Delsarte–Yudin and Cohn–Woo three-point bounds for 17 particles on the sphere S¹³ with the logarithmic repulsion −ln r

N = 17 classical particles lie on the unit sphere in ℝ¹⁴, and r is the chord between two. The energy E sums −ln r over all 136 pairs, and E₀ is its minimum.

Bounds are rounded outwards (lower ones down, upper ones up). The percentages that pairs and triples leave or close come from the printed bounds, and shares of the slack are rounded so that they add up.

With t = x·y = 1 − r²/2, a pair has f(t) = −½ ln(2 − 2t). The zonal polynomials of S¹³ are P₁ = t, P₂ = (14t² − 1)/13, P₃ = (16t³ − 3t)/13, P₄ = (96t⁴ − 32t² + 1)/65, … By the addition theorem, each structure factor S_k = 1 + (2/17) Σ_pairs P_k(t) is a sum of squares. For h = Σ c_k P_k,
E = 144.5 c₀ − 8.5 h(1) + Σ_pairs (f − h) + 8.5 Σ_(k≥1) c_k S_k,
so E₀ ≥ 144.5 c₀ − 8.5 h(1) if h ≤ f and c₁, c₂, … ≥ 0.

Where should h touch f? The uniform moments are ⟨t^j⟩ = 0, 1/14, 0, … If S₁ to S_m vanished, a particle's 16 partners would have Σ t^j = 17⟨t^j⟩ − 1 = −1, 3/14, −1, … up to j = m. Rule m, the Gauss or Radau quadrature for these sums, puts w partners at each root t of a polynomial. As f's derivatives are nonnegative, its Hermite interpolant there is an h ≤ f. Each has c_k ≥ 0, and proves E₀ ≥ 8.5 Σ w f. The last column is the rule's own 1 + Σ w P_(m+1)(t), which no real configuration can make negative. All entries are calculated from the unrounded t and w.
m | polynomial | t (w) | f(t) | lower bound | S_(m+1)
1 | 16t + 1 | −1/16 (16) | −0.3769 | −51.257 | −0.16
2 | (t + 1)(210t + 11) | −1 (0.17), −0.052 (15.83) | −0.6931, −0.3721 | −51.0721 | 1.0
At m = 3, 28t² + 182t + 11 has a root outside (−1, 1). Rule 2 has S₄ = 1.4, S₅ = 0.77, S₆ = 1.1, S₇ = 0.85, S₈ = 1.2, and nothing negative up to k = 14, so by duality those degrees add nothing.

For an explicit h of degree 2, round the nodes to −1, −0.05, −0.05 (doubled where h is tangent). Calculated unrounded and shown to 6 decimals, f's divided differences are
order 0: −0.693147, −0.370969, −0.370969
order 1: 0.339135, 0.47619
order 2: 0.144269
h = −0.693147 + 0.339135(t + 1) + 0.144269(t + 1)(t + 0.05)
= −0.346798 + 0.490617t + 0.144269t²
= −0.336494 + 0.490617 P₁ + 0.133964 P₂.
Here f − h = (t + 1)(t + 0.05)² f⁽³⁾(ξ)/6 ≥ 0, h(1) = 0.288087 and E₀ ≥ −51.073.

Could real particles follow rule 2? Call its shells A, B. The polynomials ℓ_a = Σ ℓ_ak P_k that are 1 on shell a and 0 on the others are −0.0553 − 1.0553 P₁, 1.0553 + 1.0553 P₁. Sums of their products would be uniform averages, so a pair in shell c, at t, would carry 17 Σ ℓ_ak ℓ_bk P_k(t)/n_k − ℓ_a(1)δ_bc − ℓ_b(1)δ_ac triangles with the other sides a and b, where n_k = 1, 14 counts harmonics. The table uses the unrounded t and ℓ.
ab on c | Gram determinant | count
AA on A | −4 | 0.921
AB on A | −1.108 | −1.75
BB on A | −0.011 | 17.579
AA on B | −1.108 | −0.019
AB on B | −0.011 | 0.19
BB on B | 0.991 | 14.639
The count is negative for AB on A and AA on B. The count is positive, although a negative determinant forbids the triangle, for AA on A, BB on A and AB on B.

For three distinct particles x, y, z let u = x·y, v = x·z, p = y·z − uv and q = (1 − u²)(1 − v²). The zonal polynomials of the azimuths about x become Q₀ = 1, Q₁ = p, Q₂ = (13p² − q)/12, Q₃ = (5p³ − pq)/4, Q₄ = (85p⁴ − 30p²q + q²)/56, Q₅ = (323p⁵ − 170p³q + 15pq²)/168, … Averaged over triples, M_k[i, j] = 15⟨u^i v^j Q_k⟩ + ⟨u^(i+j) (1 − u²)^k⟩ is positive semidefinite, by the same addition theorem, and the Gram determinant requires q ≥ p². A semidefinite program adds this up to total degree D, and interval arithmetic verifies its bound.
D | moments | nearest shells t (w) with w > 0.06, uncertified | lower bound | seconds
4 | 10 | −1 (0.2), −0.06 (15.2), 0.05 (0.6) | −51.0562 | 0.06
6 | 22 | −0.84 (0.3), −0.06 (12.6), −0.0001 (3.1) | −51.0386 | 0.2
8 | 40 | −1 (0.1), −0.13 (6.4), −0.01 (9.5) | −51.0161 | 0.1
10 | 66 | −1 (0.1), −0.12 (7.3), 0 (8.6) | no gain | 0.9
12 | 101 | −1 (0.1), −0.12 (7.3), 0 (8.6) | no gain | 2.2

The best of 1000 numerical descents has, numerically, 2 kinds of site (12 + 5). Its pairs lie at t = −1/4 (×10), −1/5 (×30), 0 (×96), where f = −0.4581, −0.4377, −0.3466. Its verified energy gives −51.0161 ≤ E₀ ≤ −50.9845. Random positions average −44.418, so the correlation energy (the amount that the upper bound saves) is 6.567. Pairs alone leave 1.3% of the correlation energy. Triples close 18.2% of that at D = 4, 38.2% at D = 6, 63.9% at D = 8, 63.9% at D = 10 and 63.9% at D = 12, leaving 0.48%.

At D = 8 the gain over pairs (uncertified) falls to 23% without M₁ and 11% without M₂. It stays above 95% without any one of q ≥ p², M₀, M₃ and M₄. At D = 10, S₁ to S₄ are 0, 0.016, 1.1, 1.3 in the relaxed optimum (where 0 means under 10⁻⁴) and 0, 0.00045, 1.2, 1.2 in the trial. On the trial, the certificate's slack comes from M₂ (91%), pairs off the contacts (7%) and smaller terms (2%). No pair's slack can exceed the gap, so interval bounds on it show that a ground state has every r ≥ 0.47.